At which order in the interaction does each density-matrix bound fail? BeNH with Be–N–H at 120°, (4e, 5o)

The model geometry is linear, with these bond lengths in Å: Be–N 1.36; N–H 1.00. From there the angle Be–N–H is set to 120°. H is the Coulomb Hamiltonian of 4 electrons in the 5 active orbitals of a ¹A′ CASSCF/cc-pVDZ solution, with 4 inner orbitals (4 a′) kept full. The orbitals listed are the canonical Hartree–Fock orbitals of this H. This finite model is defined by its integrals in double precision, and its lower bounds say nothing about the continuum.

Orbitals (Cs labels; main atomic weights; outer means beyond the valence shells):
1 (a′): on N; N 2p 78%, Be 2s 10%
2 (a″): π(Be–N); N 2p 78%, Be 2p 21%
3 (a′): σ*(Be–N); Be 2s 57%, Be 2p 25%
4 (a″): π*(Be–N); Be 2p 73%, N 2p 22%
5 (a′): outer N p

The determinant Φ with occupations |22000⟩ lies at −69.5341 hartree. E is H's lowest singlet eigenvalue, in millihartree (mEh) from there, and −E will be called the correlation energy. Now let F be Φ's Fock operator and H(λ) = F + λ(H − F), with integrals again in double precision. E(λ) is its lowest singlet eigenvalue minus ⟨Φ|H(λ)|Φ⟩. How do the lower bounds on E(λ)/λ² depend on λ?

Energy bounds are rounded outwards (lower ones down, upper ones up). The gaps and percentages that follow come from the printed numbers, and are rounded up where marked ≤.

⟨H⟩ is linear in the one- and two-electron density matrices (the moments), so its minimum under conditions that every state obeys is a lower bound, here certified in interval arithmetic. The minimizing moments are called the optimum. With annihilators a, occupations n = a†a and their total N, ⟨B†B⟩ ≥ 0 for any linear combination B of monomials aa (D), a†a† (Q) or a†a (G). For aaa (T1) or a†aa (T2), the three-electron terms cancel in ⟨B†B + BB†⟩ ≥ 0. The moments are spin-invariant, and obey the sum rules ⟨X(N − 4)⟩ = ⟨XS_z⟩ = 0 for X = 1 or a†a.

The orbital energies are −341, −316, 29, 379, 1072 mEh. As λ → 0, E/λ² tends to the MP2 energy. In it, moving electrons i,j → a,b gives −c(x² + y² − xy)/Δ, with the repulsion integrals x = (i,a|j,b) and y = (i,b|j,a), the rise Δ in orbital energies, and c = 1, 2 or 4 orderings of the indices. The largest terms are:
1,2 → 3,4: (1,3|2,4) = −72 and (1,4|2,3) = −14, so −4×(72² + 14² − 72×14)/1065 = −16.4
1,2 → 4,5: (1,4|2,5) = 8 and (1,5|2,4) = 85, so −4×(8² + 85² − 8×85)/2108 = −12.5
2,2 → 4,4: (2,4|2,4) = 133, so −133²/1390 = −12.7
1,1 → 3,3: (1,3|1,3) = 69, so −69²/740 = −6.4
1,1 → 5,5: (1,5|1,5) = 121, so −121²/2826 = −5.2
1,1 → 3,5: (1,3|1,5) = −57, so −2×57²/1783 = −3.6
From unrounded integrals, all terms add up to −57.89 (uncertified).

Bounds on E/λ², from above by the numerically exact full-CI state Ψ, with each gap as a share of that correlation energy. Pauli caps each spin orbital at one electron, and – was not solved.
λ | weight of Φ | upper | D+Pauli | DQ | DG | DQG | DQG+T1 | DQG+T1+T2
1/32 | 0.99996 | −58.1330 | −1844 (3072%) | −166.9 (187%) | −59.586 (2.5%) | −58.613 (0.83%) | −58.2272 (0.16%) | –
1/16 | 0.99983 | −58.3877 | −995 (1604%) | −168.8 (189%) | −59.859 (2.5%) | −58.875 (0.83%) | −58.4869 (0.17%) | –
1/8 | 0.9993 | −58.9383 | −574 (874%) | −172.9 (193%) | −60.460 (2.6%) | −59.454 (0.87%) | −59.0585 (0.20%) | −58.9385 (≤ 0.00034%)
1/4 | 0.9970 | −60.2211 | −371 (516%) | −182.4 (203%) | −61.906 (2.8%) | −60.865 (1.1%) | −60.429 (0.35%) | −60.2219 (0.0013%)
1/2 | 0.9851 | −63.7250 | −288 (352%) | −209.0 (228%) | −66.05 (3.6%) | −64.947 (1.9%) | −64.312 (0.92%) | −63.7352 (0.016%)
1 | 0.837 | −79.520 | −378 (375%) | −293 (268%) | −85.86 (8.0%) | −84.55 (6.3%) | −82.65 (3.9%) | −79.775 (0.32%)
2 | 0.094 | −147.429 | −465 (215%) | −371 (152%) | −157.07 (6.5%) | −152.91 (3.7%) | −149.93 (1.7%) | −148.287 (0.58%)
−1/2 | 0.9890 | −55.6397 | −378 (579%) | −144.4 (160%) | −57.299 (3.0%) | −56.525 (1.6%) | −56.067 (0.77%) | −55.6425 (0.0050%)
−1 | 0.942 | −56.6329 | −259 (357%) | −132.8 (134%) | −59.13 (4.4%) | −58.586 (3.4%) | −57.990 (2.4%) | −56.6672 (0.061%)
seconds at λ = 1 | – | – | 0.02 | 0.03 | 0.03 | 0.04 | 0.07 | 0.2

If a gap in E goes as λᵖ, then doubling λ multiplies the gap in E/λ² by 2ᵖ⁻².
conditions | λ | p
D+Pauli | 1/32 to 1/16 | 2 + log₂(936.6123/1785.867) = 1.1
DQ | 1/32 to 1/16 | 2 + log₂(110.4123/108.767) = 2.0
DG | 1/32 to 1/16 | 2 + log₂(1.4713/1.453) = 2.0
DQG | 1/32 to 1/16 | 2 + log₂(0.4873/0.480) = 2.0
DQG+T1 | 1/32 to 1/16 | 2 + log₂(0.0992/0.0942) = 2.1
DQG+T1+T2 | 1/2 to 1 | 2 + log₂(0.255/0.0102) = 6.6
To judge by these couplings: D+Pauli fails already at first order; DQ, DG, DQG and DQG+T1 get the second-order (MP2) term wrong; DQG+T1+T2 has an error that falls much faster than λ².

An eigenvalue is the least value of a condition's mean square over B with coefficients of norm 1. These are uncertified, like the moments below (– if above −10⁻⁵).
λ | 1/8 | 1/4 | 1/2 | 1 | 2 | −1/2 | −1
G at the DQ optimum | −0.0081 | −0.035 | −0.17 | −0.67 | −0.99 | −0.083 | −0.24
T1 at the DQG optimum | −0.00002 | −0.00010 | −0.00057 | −0.0072 | −0.062 | −0.00024 | −0.00070
T2 at the DQG optimum | −0.00004 | −0.00016 | −0.00090 | −0.013 | −0.085 | −0.00040 | −0.0018

At λ = 1/4, the DQ optimum violates G, for example on orbitals 1 [on N], 2 [π(Be–N)], 3 [σ*(Be–N)] and 4 [π*(Be–N)]. Take B₁ = a†₄↑a₂↑, B₂ = a†₂↓a₄↓ and B₃ = a†₁↑a₃↑.
rounded mean of | Ψ | DQ
B₁†B₁ = n₂↑(1−n₄↑) = n₂↑ − n₂↑n₄↑ | 0.9986 | 0.9953
B₂†B₂ = (1−n₂↓)n₄↓ = n₄↓ − n₂↓n₄↓ | 0.0013 | 0.0046
B₃†B₃ = (1−n₁↑)n₃↑ = n₃↑ − n₁↑n₃↑ | 0.0012 | 0.0036
B₁†B₂ = a†₂↑a₄↑a†₂↓a₄↓ = a†₂↑a†₂↓a₄↓a₄↑ | −0.0253 | −0.0686
B₁†B₃ = a†₂↑a₄↑a†₁↑a₃↑ = a†₁↑a†₂↑a₄↑a₃↑ | 0.0135 | 0.0580
B₂†B₃ = a†₄↓a₂↓a†₁↑a₃↑ = −a†₁↑a†₄↓a₃↑a₂↓ | −0.0008 | 0.0000
For B = B₁ + 6B₂ − 6B₃, the last column gives ⟨B†B⟩ = 0.9953 + 36×0.0046 + 36×0.0036 − 12×0.0686 − 12×0.0580 − 72×0.0000 = −0.2287, against 0.6806 in Ψ.

At λ = 1/4, the DQG optimum violates T1, for example on orbitals 1 [on N], 2 [π(Be–N)], 3 [σ*(Be–N)] and 4 [π*(Be–N)]. Take B₁ = a₃↓a₂↑a₁↑ and B₂ = a₄↑a₂↓a₂↑ (braces are anticommutators).
rounded mean of | Ψ | DQG
{B₁†, B₁} = n₁↑n₂↑n₃↓ + (1−n₁↑)(1−n₂↑)(1−n₃↓) = 1 − n₁↑ − n₂↑ − n₃↓ + n₁↑n₂↑ + n₁↑n₃↓ + n₂↑n₃↓ | 0.00047 | 0.00052
{B₂†, B₂} = n₂↑n₂↓n₄↑ + (1−n₂↑)(1−n₂↓)(1−n₄↑) | 0.00005 | 0.00003
{B₁†, B₂} = −[n₂↑ + (1−n₂↑)]a†₁↑a†₃↓a₄↑a₂↓ = −a†₁↑a†₃↓a₄↑a₂↓ | 0.00014 | 0.00020
In the last column the cross term's size exceeds the Cauchy–Schwarz limit √(0.00052×0.00003) = 0.00012. For B = B₁ − 2B₂, ⟨B†B + BB†⟩ = 0.00052 + 4×0.00003 − 4×0.00020 = −0.00016, against 0.00011 in Ψ.

At λ = 1/4, the DQG optimum violates T2, for example on orbitals 2 [π(Be–N)], 3 [σ*(Be–N)] and 4 [π*(Be–N)]. Take B₁ = a†₄↓a₃↑a₂↑ and B₂ = a†₃↓a₄↑a₂↑.
rounded mean of | Ψ | DQG
{B₁†, B₁} = n₂↑n₃↑(1−n₄↓) + (1−n₂↑)(1−n₃↑)n₄↓ = n₄↓ + n₂↑n₃↑ − n₂↑n₄↓ − n₃↑n₄↓ | 0.00135 | 0.00127
{B₂†, B₂} = n₂↑(1−n₃↓)n₄↑ + (1−n₂↑)n₃↓(1−n₄↑) | 0.00005 | 0.00001
{B₁†, B₂} = −[n₂↑ + (1−n₂↑)]a†₃↑a†₃↓a₄↓a₄↑ = −a†₃↑a†₃↓a₄↓a₄↑ | −0.00026 | −0.00030
For B = B₁ + 3B₂, the last column gives ⟨B†B + BB†⟩ = 0.00127 + 9×0.00001 − 6×0.00030 = −0.00044, against 0.00024 in Ψ.

At λ = 2, the DQ optimum violates G, for example on orbitals 1 [on N], 2 [π(Be–N)], 3 [σ*(Be–N)] and 4 [π*(Be–N)]. Take B₁ = a†₂↑a₃↓ and B₂ = a†₄↑a₁↓.
rounded mean of | Ψ | DQ
B₁†B₁ = (1−n₂↑)n₃↓ = n₃↓ − n₂↑n₃↓ | 0.104 | 0.073
B₂†B₂ = n₁↓(1−n₄↑) = n₁↓ − n₁↓n₄↑ | 0.265 | 0.062
B₁†B₂ = a†₃↓a₂↑a†₄↑a₁↓ = −a†₃↓a†₄↑a₂↑a₁↓ | −0.042 | −0.414
In the last column the cross term's size exceeds the Cauchy–Schwarz limit √(0.073×0.062) = 0.067. For B = B₁ + B₂, ⟨B†B⟩ = 0.073 + 0.062 − 2×0.414 = −0.693, against 0.285 in Ψ.

At λ = −1, the DG optimum violates Q, for example on orbitals 1 [on N], 2 [π(Be–N)], 3 [σ*(Be–N)] and 4 [π*(Be–N)]. Take B₁ = a†₄↑a†₄↓, B₂ = a†₃↑a†₃↓, B₃ = a†₁↑a†₁↓ and B₄ = a†₂↑a†₂↓.
rounded mean of | Ψ | DG
B₁†B₁ = (1−n₄↑)(1−n₄↓) = 1 − n₄↑ − n₄↓ + n₄↑n₄↓ | 0.9671 | 0.9663
B₂†B₂ = (1−n₃↑)(1−n₃↓) = 1 − n₃↑ − n₃↓ + n₃↑n₃↓ | 0.9550 | 0.9526
B₃†B₃ = (1−n₁↑)(1−n₁↓) = 1 − n₁↑ − n₁↓ + n₁↑n₁↓ | 0.0193 | 0.0216
B₄†B₄ = (1−n₂↑)(1−n₂↓) = 1 − n₂↑ − n₂↓ + n₂↑n₂↓ | 0.0075 | 0.0089
B₁†B₂ = a₄↓a₄↑a†₃↑a†₃↓ = a†₃↑a†₃↓a₄↓a₄↑ | 0.0026 | 0.0056
B₁†B₃ = a₄↓a₄↑a†₁↑a†₁↓ = a†₁↑a†₁↓a₄↓a₄↑ | 0.0121 | 0.0251
B₁†B₄ = a₄↓a₄↑a†₂↑a†₂↓ = a†₂↑a†₂↓a₄↓a₄↑ | 0.0815 | 0.0938
B₂†B₃ = a₃↓a₃↑a†₁↑a†₁↓ = a†₁↑a†₁↓a₃↓a₃↑ | 0.1168 | 0.1268
B₂†B₄ = a₃↓a₃↑a†₂↑a†₂↓ = a†₂↑a†₂↓a₃↓a₃↑ | 0.0142 | 0.0233
B₃†B₄ = a₁↓a₁↑a†₂↑a†₂↓ = a†₂↑a†₂↓a₁↓a₁↑ | 0.0028 | 0.0021
For B = B₁ + B₂ − 5B₃ − 9B₄, the last column gives ⟨B†B⟩ = 0.9663 + 0.9526 + 25×0.0216 + 81×0.0089 + 2×0.0056 − 10×0.0251 − 18×0.0938 − 10×0.1268 − 18×0.0233 + 90×0.0021 = −0.2468, against 0.2577 in Ψ.

The DQ gap is 34 times the DG gap with repulsion (λ = 1), and 31 times it with attraction (λ = −1).